A one-dimensional cluster ABCD with contact forces

The real line holds one particle A of mass 2, one particle B of mass 2, one particle C of mass 1 and one particle D of mass 4. H = Σpᵢ²/2mᵢ + Σgᵢⱼδ(xᵢ − xⱼ) over six pairs (ħ = 1), where g(AB) = −3, g(AC) = −3, g(AD) = −3, g(BC) = −2, g(BD) = −4 and g(CD) = −1. Is ABCD stable, and where is the bottom E of its spectrum?

Decimal bounds, including those on the margin of stability, are rounded outwards (lower ones down, upper ones up). Percentages come from the printed bounds.

A pair of reduced mass μ has the cusp exp(−κ|x|), with κ = −μg: κ(AB) = 3 × 1 = 3, κ(AC) = 3 × 2/3 = 2, κ(AD) = 3 × 4/3 = 4, κ(BC) = 2 × 2/3 = 4/3, κ(BD) = 4 × 4/3 = 16/3 and κ(CD) = 1 × 4/5 = 4/5. So AB is bound at −½ × 3 × 3 = −9/2, AC is bound at −½ × 2 × 3 = −3, AD is bound at −½ × 4 × 3 = −6, BC is bound at −½ × 4/3 × 2 = −4/3, BD is bound at −½ × 16/3 × 4 = −32/3 and CD is bound at −½ × 4/5 × 1 = −2/5.

Hall–Post: the internal kinetic energy is the sum of the pairs' relative ones with weights (mᵢ + mⱼ)/9, and each weight divides that pair's energy. That gives E ≥ −(9/2)/(4/9) − 3/(1/3) − 6/(2/3) − (4/3)/(1/3) − (32/3)/(2/3) − (2/5)/(5/9) = −9769/200 = −48.8450.

Barta: E is at least the least Hψ/ψ of any positive ψ. The product ψ of the six cusps cancels every δ, and decays in each gap at the rate a = Σκ of the pairs spanning it. With vᵢ = −∂ᵢ ln ψ/mᵢ, the twelve orderings up to reflection have
ordering | a | v | Hψ/ψ = −Σ½mv² | probability, rounded to sum to 1
ABCD | 9, 38/3, 152/15 | −9/2, −11/6, 38/15, 38/15 | −3569/90 | 0.0431
ABDC | 9, 38/3, 62/15 | −9/2, −11/6, 32/15, 62/15 | −3713/90 | 0.1056
ACBD | 9, 137/15, 152/15 | −9/2, −2/15, −1/2, 38/15 | −3001/90 | 0.0598
ACDB | 9, 137/15, 29/3 | −9/2, −2/15, −2/15, 29/6 | −3929/90 | 0.0626
ADBC | 9, 167/15, 62/15 | −9/2, −8/15, 7/2, 62/15 | −749/18 | 0.1202
ADCB | 9, 167/15, 29/3 | −9/2, −8/15, 22/15, 29/6 | −4073/90 | 0.0514
BACD | 29/3, 38/3, 152/15 | −29/6, −3/2, 38/15, 38/15 | −3749/90 | 0.0401
BADC | 29/3, 38/3, 62/15 | −29/6, −3/2, 32/15, 62/15 | −3893/90 | 0.0984
BCAD | 29/3, 167/15, 152/15 | −29/6, −22/15, 1/2, 38/15 | −3377/90 | 0.0456
BDAC | 29/3, 137/15, 62/15 | −29/6, 2/15, 5/2, 62/15 | −3437/90 | 0.1364
CABD | 62/15, 137/15, 152/15 | −62/15, −5/2, −1/2, 38/15 | −2509/90 | 0.1301
CBAD | 62/15, 167/15, 152/15 | −62/15, −7/2, 1/2, 38/15 | −3049/90 | 0.1067
The least value, in ADCB, proves E ≥ −4073/90 ≥ −45.2556. The probabilities go as 1/Πa, and averaging with their unrounded values gives E ≤ −38.2085.

The v need not be a gradient. Squaring ∂ᵢ + mᵢvᵢ proves E ≥ −max Σ½mv² whenever the separation speeds of two neighbours, before and after their exchange, add up to at least −2g: 6 for AB, 6 for AC, 6 for AD, 4 for BC, 8 for BD and 2 for CD. The optimum rounds to this, with v reversed and negated in mirror images.
ordering | v | Σ½mv²
ABCD | −4.51, −1.68, 2.27, 2.52 | 38.43975
ABDC | −4.37, −1.76, 2.11, 3.86 | 38.5485
ACBD | −4.65, −0.73, −0.68, 2.84 | 38.48255
ACDB | −4.31, −0.25, −0.02, 4.46 | 38.49975
ADBC | −4.12, −0.71, 3.42, 4.2 | 38.499
ADCB | −4.13, −0.5, 1.27, 4.49 | 38.52345
BACD | −4.63, −1.46, 2.36, 2.46 | 38.4565
BADC | −4.65, −1.26, 1.98, 3.88 | 38.5781
BCAD | −4.72, −1.87, 0.31, 2.68 | 38.48775
BDAC | −4.61, −0.14, 2.62, 4.56 | 38.5525
CABD | −4.96, −2.88, −0.57, 2.96 | 38.4433
CBAD | −4.63, −3.48, 0.21, 2.8 | 38.55295
In BDAC, for instance, BD has 4.47 + 3.53 = 8 with DBAC, DA has 2.76 + 3.24 = 6 with BADC and AC has 1.94 + 4.06 = 6 with BDCA. Hence E ≥ −38.5781.

For an upper bound, let the rate in a gap depend freely on the two groups that it separates: a = 8.8 for A–BCD, 9.4 for B–ACD, 4.3 for C–ABD, 10.7 for D–ABC, 12.5 for AB–CD, 9.6 for AC–BD and 11.1 for AD–BC.
ordering | probability | v | Σ½mv² | contacts Σga
ABCD | 0.0441 | −4.4, −1.85, 1.8, 2.675 | 38.71 | −26.4 − 25 − 10.7 = −62.1
ABDC | 0.1097 | −4.4, −1.85, 2.05, 4.3 | 40.43 | −26.4 − 50 − 4.3 = −80.7
ACBD | 0.0574 | −4.4, −0.8, −0.55, 2.675 | 34.29 | −26.4 − 19.2 − 42.8 = −88.4
ACDB | 0.0654 | −4.4, −0.8, 0.05, 4.7 | 41.78 | −26.4 − 9.6 − 37.6 = −73.6
ADBC | 0.1236 | −4.4, −0.575, 3.4, 4.3 | 40.83 | −26.4 − 44.4 − 8.6 = −79.4
ADCB | 0.0565 | −4.4, −0.575, 1.7, 4.7 | 43.56 | −26.4 − 11.1 − 18.8 = −56.3
BACD | 0.0413 | −4.7, −1.55, 1.8, 2.675 | 40.42 | −28.2 − 37.5 − 10.7 = −76.4
BADC | 0.1027 | −4.7, −1.55, 2.05, 4.3 | 42.14 | −28.2 − 37.5 − 4.3 = −70
BCAD | 0.0465 | −4.7, −1.7, 0.2, 2.675 | 37.89 | −18.8 − 33.3 − 32.1 = −84.2
BDAC | 0.1337 | −4.7, −0.05, 2.65, 4.3 | 38.36 | −37.6 − 28.8 − 12.9 = −79.3
CABD | 0.1175 | −4.3, −2.65, −0.55, 2.675 | 30.88 | −12.9 − 28.8 − 42.8 = −84.5
CBAD | 0.1016 | −4.3, −3.4, 0.2, 2.675 | 35.16 | −8.6 − 33.3 − 32.1 = −74
The unrounded entries give E ≤ −38.3438, and sums of 3, 8 and 24 such functions give −38.3766, −38.4040 and −38.4155 (1.0 s).

Against E ≤ −38.4155, relative gaps are 27% for Hall–Post, 18% for Barta and 0.26% for the unrounded v, whose bound is −38.5155 (30 ms). Uncertified, the optimum's multipliers (and the trial state) give probability 0.132 (0.133) to BDAC, 0.129 (0.126) to ADBC and 0.116 (0.114) to ABDC, the trial state's three likeliest orderings, while ⟨δ⟩ is 5.02 (4.98) for AB, 3.26 (3.23) for AC, 5.69 (5.71) for AD, 3.05 (3.04) for BC, 6.51 (6.50) for BD and 2.97 (3.04) for CD.

The same bound on the fragments gives thresholds of at least −27.7063 for C + ABD, at least −13.8604 for A + BCD, −41/3 for AC + BD, at least −11.3774 for D + ABC, at least −11.2575 for B + ACD, −22/3 for AD + BC and −49/10 for AB + CD. So ABCD is stable, by at least 10.7092, or about 28% of |E|.